Weighted cluster bounds for the Hubbard model on the square-octagon lattice at n = 1/4

Spin-½ electrons move on an infinite two-dimensional lattice with sites A, B, C and D in each cell. Each cell's bonds, with the far end's cell offset in brackets, are of two types:
  α (in squares): A–B, A–D, B–C, C–D
  β (between squares): A–C(1,0), B–D(0,1)
Each site has three bonds.

  H = −Σ_bonds t T_ij + Σ_sites U d_i,

with T_ij = Σ_σ (c†_iσ c_jσ + h.c.), n_i = n_i↑ + n_i↓ and d_i = n_i↑ n_i↓. Here t = 1 and U = 4. There are n = 1/4 electrons per site, or 1 per cell, and e is the ground-state energy per site. How well do clusters of 2 to 8 sites, and stars, bound e from below?

Bounds are rounded outwards (lower ones down, upper ones up), and levels are rounded down unless marked “about”; a tiny safety margin can shift even round values. Unless stated otherwise, gaps and percentages come from the printed numbers.

Single bonds. Sharing each site's terms equally among its bonds writes H − μ Σ n_i, with μ = −3, as a sum of two-site operators h.
  α, 4 per cell: h = −T_12 + (4/3)(d_1 + d_2) + (n_1 + n_2). Its covalent and even ionic singlets form [[2, −2], [−2, 10/3]]. With N = 0 to 4 electrons the lowest levels are 0, 0, 8/3 − (2/3)√10 ≥ 0.5584, 10/3 and 20/3.
  β, 2 per cell: the same h as α.
A cell has ⟨Σ n_i⟩ = 1, so e ≥ [4 × (0) + 2 × (0) − 3]/4 = −0.7500.

Stars. Give each site its own terms, with μ = −1.5, and half of each of its bonds. Its neighbours then enter through a single orbital 2, with hopping ½√(Σt²).
  Σt² = 3 × 1², so h = −√0.75 T_12 + 4 d_1 + 1.5 n_1, with lowest levels 0, 0.75 − 0.25√21 ≥ −0.3957, −0.7350, 4.25 − 0.25√133 ≥ 1.3668 and 7 for N = 0 to 4.
So e ≥ [4 × (−0.7350) − 1.5]/4 = −1.1100.

Upper bounds come from trial states. Uncorrelated sites, filled at random so as to minimize just the on-site terms, have energy 0. A Hartree–Fock state in a doubled cell (local spins up to 0.07, hardly any net spin) gives e ≤ −0.6016. Separate strips holding 11/12 of the bonds, in matrix-product states of bond dimension 120, give e ≤ −0.5999. A gap is the distance from a lower bound to −0.6016, relative to the energy 0.6016 gained over the uncorrelated sites.

Anderson's clusters. Averaging a ground state over the lattice's symmetries keeps its energy and gives equivalent terms equal means. All sites are equivalent. So if a cluster operator h has the same total coefficient, for each type of term, as one cell of H − μ Σ n_i, then 4e − μ = ⟨h⟩, which is at least the lowest level λ of h over all sectors of particle number and Sᶻ. Each bound has its own best μ, and a cluster's means refer to a mixture of the lowest states of h with the right density. The table gives the lower bound on e when each total is shared equally, and when the shares are optimized. Sites are named by position, so B10 is site B of cell (1,0).
row | sites | shape | bonds | largest sector | equal weights | optimized | gap | seconds
(a) | A00 B00 D01 | path | 1α 1β | 9 | −0.8386 | −0.7501 | 25% | <0.1
(b) | A00 B00 C00 D01 | star | 2α 1β | 36 | −0.8661 | −0.7501 | 25% | <0.1
(c) | A00 B00 C00 D00 D01 | 4-ring, one dangling site | 4α 1β | 100 | −0.7802 | −0.7252 | 21% | <0.1
(d) | A00 B00 C00 D00 D01 C10 | 4-ring, two dangling sites | 4α 2β | 400 | −0.7943 | −0.7158 | 19% | 0.2
(e) | A00 B00 C00 D00 A01 C01 D01 | 4-ring, three dangling sites | 6α 1β | 1225 | −0.9387 | −0.7138 | 19% | 0.7
(f) | A01 B10 A11 B11 C11 D11 D12 | 4-ring, three dangling sites | 4α 3β | 1225 | −0.8774 | −0.7129 | 19% | 0.8
(g) | A00 B00 C00 D00 A01 B01 C01 D01 | two 4-rings | 8α 1β | 4900 | −0.9709 | −0.7135 | 19% | 3
(h) | A01 B10 A11 B11 C11 D11 D12 C21 | 4-ring, four dangling sites | 4α 4β | 4900 | −0.9761 | −0.7121 | 18% | 3
With equal weights (b), (d), (e), (f), (g) and (h) each lose to some smaller cluster. Optimized, (a) with 3 sites beats every equal-weight row. At equal size, optimized (h) beats (g) despite having fewer bonds.

Number the sites as listed, from 1. Row (c) has bonds α 12 14 23 34, β 25. Its optimized weights, at μ = −2.5, round to
  h = −2.48(T_12 + T_23)/2 − 1.52(T_14 + T_34)/2 − 2 T_25 + 6.16(d_1 + d_3)/2 + 5.56 d_2 + 2.38 d_4 + 1.9 d_5 + 3.2(n_1 + n_3)/2 + 3.96 n_2 + 1.17 n_4 + 1.67 n_5.
With 0, 1, 2, … electrons the lowest levels are about 0.00, −0.401, −0.399, 0.78, 2.66, 4.88, 8.65, 13.11, 17.79, 25.38, 36.00. The proved minimum gives e ≥ [−0.4011 − 2.5]/4 ≥ −0.7253. A separate certificate, not shown, has less rounded coefficients, and its own minimum over all particle numbers gives −0.7252.

Row (d) has bonds α 12 14 23 34, β 16 25. Its optimized weights, at μ = −2.57, round to
  h = −1.61 T_12 − 1.88(T_14 + T_23)/2 − 0.51 T_34 − 2(T_16 + T_25)/2 + 9.62(d_1 + d_2)/2 + 4(d_3 + d_4)/2 + 2.38(d_5 + d_6)/2 + 6.21(n_1 + n_2)/2 + 2.42(n_3 + n_4)/2 + 1.65(n_5 + n_6)/2.
The levels are about 0.00, −0.292, −0.294, 0.40, 1.41, 2.88, 4.45, 7.02, 10.18, 13.99, 18.44, 26.76, 36.56. The proved minimum gives e ≥ [−0.2941 − 2.57]/4 ≥ −0.7161. A separate certificate with less rounded coefficients gives −0.7158.

Row (h) has bonds α 34 36 45 56, β 15 26 38 47. In its certificate, at μ = −1.99, h is the sum over rows of the coefficient times the average of the operators.
operators | equal share | mean at equal shares (uncertified) | optimized coefficient, rounded
d_i, total 16:
  d_1, d_2, d_7, d_8 | 1/2 | 0.00009 | 2.12
  d_3, d_4, d_5, d_6 | 1/2 | 0.03 | 13.88
n_i, total 7.96:
  n_1, n_2, n_7, n_8 | 1/2 | 0.04 | 0.47
  n_3, n_4, n_5, n_6 | 1/2 | 0.46 | 7.49
The terms that leave no choice add −4(T_34 + T_36 + T_45 + T_56)/4 − 2(T_15 + T_26 + T_38 + T_47)/4.
The levels are about 0.00, −0.52, −0.858, −0.820, −0.79, −0.63, −0.29, 0.18, 0.69, 1.67, 2.75, 5.44, 8.08, 12.90, 17.69, 24.54, 31.92. The proved minimum gives e ≥ [−0.8581 − 1.99]/4 ≥ −0.7121. Equal weights let ⟨n_3⟩ exceed ⟨n_1⟩ by 0.42, and the optimum brings both to about 0.25.

Reweighting (h) gains 0.2640, or 70% of its gap at equal weights. By the unrounded bounds of separate runs, reweighting only n_i gives 98% of that gain and only d_i gives 29%.

The gap 0.1105 of (h) splits among the terms of H by the difference of their uncertified means:
term | coefficient per site | mean in the bound | in the best trial state | part of the gap
T_ij on α bonds | −1 | 0.4897 | 0.4664 | 0.023
T_ij on β bonds | −0.5 | 0.4897 | 0.3585 | 0.066
d_i | 4 | 0.0056 | 0.0110 | 0.022

Result: −0.7121 ≤ e ≤ −0.6016, a gap of 18%. The lower bound comes from row (h), as worked above.